25 free fermions in a polyomino of 13 squares

A B C D ·
E F G H ·
I J K L M

A to M are unit squares. Spinless fermions fill the lowest 25 levels λₙ of the continuum −∇² in their union, which has hard walls. Bound each level and the total energy. Which level is sin πx sin πy?

Bounds are rounded outwards (lower ones down, upper ones up). Gaps and percentages come from the printed bounds.

With area 13, the Li–Yau bound on the sum is 2π×25²/13 ≥ 302.0. Cutting the region into rectangles, and freeing each side that isn't entirely wall, lowers every level. A rectangle's levels are π² times the sum of (half-waves/length)² along x and y:

piece | size | hard on | levels/π²
ABCDEFGHIJKL | 4×3 | left, bottom, top | (1/8)² + (1/3)² = 73/576; (3/8)² + (1/3)² = 145/576; (1/8)² + (2/3)² = 265/576; (5/8)² + (1/3)² = 289/576; (3/8)² + (2/3)² = 337/576; (5/8)² + (2/3)² = 481/576; (7/8)² + (1/3)² = 505/576; (1/8)² + 1 = 65/64; (3/8)² + 1 = 73/64; (7/8)² + (2/3)² = 697/576; (9/8)² + (1/3)² = 793/576; (5/8)² + 1 = 89/64; (9/8)² + (2/3)² = 985/576; (7/8)² + 1 = 113/64; (1/8)² + (4/3)² = 1033/576; (3/8)² + (4/3)² = 1105/576; (11/8)² + (1/3)² = 1153/576; (5/8)² + (4/3)² = 1249/576; (9/8)² + 1 = 145/64; (11/8)² + (2/3)² = 1345/576; (7/8)² + (4/3)² = 1465/576; (13/8)² + (1/3)² = 1585/576; (1/8)² + (5/3)² = 1609/576; (11/8)² + 1 = 185/64; too high: (3/8)² + (5/3)² = 1681/576
M | 1×1 | right, bottom, top | (1/2)² + 1 = 5/4; too high: (3/2)² + 1 = 13/4

Hard partitions raise every level:

piece | size | levels/π²
ABCDEFGHIJKL | 4×3 | (1/4)² + (1/3)² = 25/144; (1/2)² + (1/3)² = 13/36; (1/4)² + (2/3)² = 73/144; (3/4)² + (1/3)² = 97/144; (1/2)² + (2/3)² = 25/36; (3/4)² + (2/3)² = 145/144; (1/4)² + 1 = 17/16; 1 + (1/3)² = 10/9; (1/2)² + 1 = 5/4; 1 + (2/3)² = 13/9; (3/4)² + 1 = 25/16; (5/4)² + (1/3)² = 241/144; (1/4)² + (4/3)² = 265/144; 1 + 1 = 2; (5/4)² + (2/3)² = 289/144; (1/2)² + (4/3)² = 73/36; (3/4)² + (4/3)² = 337/144; (3/2)² + (1/3)² = 85/36; (5/4)² + 1 = 41/16; (3/2)² + (2/3)² = 97/36; 1 + (4/3)² = 25/9; (1/4)² + (5/3)² = 409/144; (1/2)² + (5/3)² = 109/36; (7/4)² + (1/3)² = 457/144; too high: (3/2)² + 1 = 13/4
M | 1×1 | 1 + 1 = 2; too high: 1 + 2² = 5

Crouzeix–Raviart levels μₙ on triangles of diameter at most h give 1/λₙ ≤ 1/μₙ + (0.1893h)² (Liu). This proves λ₃₀ ≥ 35.5, which lets the Lehmann–Goerisch method turn 29 piecewise polynomial Ritz functions into lower bounds. Level by level, there are four lower bounds and two upper ones:

n | ≥ cut | ≥ enclosing 5×3 box | ≥ Liu | ≥ Lehmann | ≤ Ritz | ≤ partitioned
1 | 1.25 | 1.49 | 1.70 | 1.70443 | 1.70444 | 1.72
2 | 2.48 | 2.67 | 3.51 | 3.52266 | 3.52267 | 3.57
3 | 4.54 | 4.64 | 4.96 | 4.97497 | 4.97498 | 5.01
4 | 4.95 | 4.78 | 6.45 | 6.47645 | 6.47647 | 6.65
5 | 5.77 | 5.96 | 6.76 | 6.78474 | 6.78475 | 6.86
6 | 8.24 | 7.41 | 9.40 | 9.45130 | 9.45132 | 9.94
7 | 8.65 | 7.93 | 10.39 | 10.44151 | 10.44152 | 10.49
8 | 10.02 | 10.26 | 10.67 | 10.73200 | 10.73201 | 10.97
9 | 11.25 | 10.70 | 11.98 | 12.04435 | 12.04436 | 12.34
10 | 11.94 | 10.96 | 12.92 | 13.00288 | 13.00290 | 14.26
11 | 12.33 | 11.44 | 14.73 | 14.81357 | 14.81359 | 15.43
12 | 13.58 | 13.42 | 15.66 | 15.75967 | 15.75969 | 16.52
13 | 13.72 | 14.25 | 16.63 | 16.75472 | 16.75474 | 18.17
14 | 16.87 | 15.30 | 18.00 | 18.16335 | 18.16336 | 19.74
15 | 17.42 | 16.18 | 19.60 | 19.73920 | 19.73921 | 19.74
16 | 17.70 | 17.94 | 19.60 | 19.75785 | 19.75789 | 19.81
17 | 18.93 | 18.59 | 19.82 | 19.99652 | 19.99656 | 20.02
18 | 19.75 | 19.12 | 22.72 | 22.94306 | 22.94316 | 23.10
19 | 21.40 | 19.73 | 22.84 | 23.08523 | 23.08532 | 23.31
20 | 22.36 | 20.44 | 24.50 | 24.71960 | 24.71984 | 25.30
21 | 23.04 | 21.09 | 25.76 | 26.03099 | 26.03128 | 26.60
22 | 25.10 | 23.73 | 26.93 | 27.19778 | 27.19829 | 27.42
23 | 27.15 | 23.86 | 27.64 | 28.01766 | 28.01785 | 28.04
24 | 27.56 | 24.08 | 29.28 | 29.64087 | 29.64164 | 29.89
25 | 28.52 | 26.36 | 29.46 | 29.86153 | 29.86219 | 31.33

Below, bracketing sums the cut and partitioned columns, and the finer Liu row and the last row sum theirs. The other rows are separate runs. Rows with a polynomial degree use Lehmann–Goerisch and Ritz, on meshes that are plain or graded towards the re-entrant corners. Liu's totals are compared with the last upper bound.

method | size | total ≥ | total ≤ | gap/upper | time
bracketing | 2 and 2 pieces | 374 | 427 | 12% | –
Liu, h = 0.35 | 592 edges | 365.0 | – | 12% | 0.1 s
Liu, h = 0.088 | 9856 edges | 411.9 | – | 0.90% | 1.8 s
degree 2 | 177 functions | no bound, as Ritz value 29 is 36.40 | 432.1 | – | 10 ms
degree 3 | 421 functions | 412.9 | 416.6 | 0.89% | 40 ms
degree 3, graded | 523 functions | 413.4 | 416.4 | 0.72% | 50 ms
degree 5, graded | 1801 functions | 415.6168 | 415.6201 | 0.00079% | 0.1 s

The function sin πx sin πy vanishes on every grid line, so 2π² = 19.739… is an exact level. Only the enclosure of λ₁₅ contains it, so it is that level, and simple. It has 13 nodal domains, where Courant's theorem allows 15.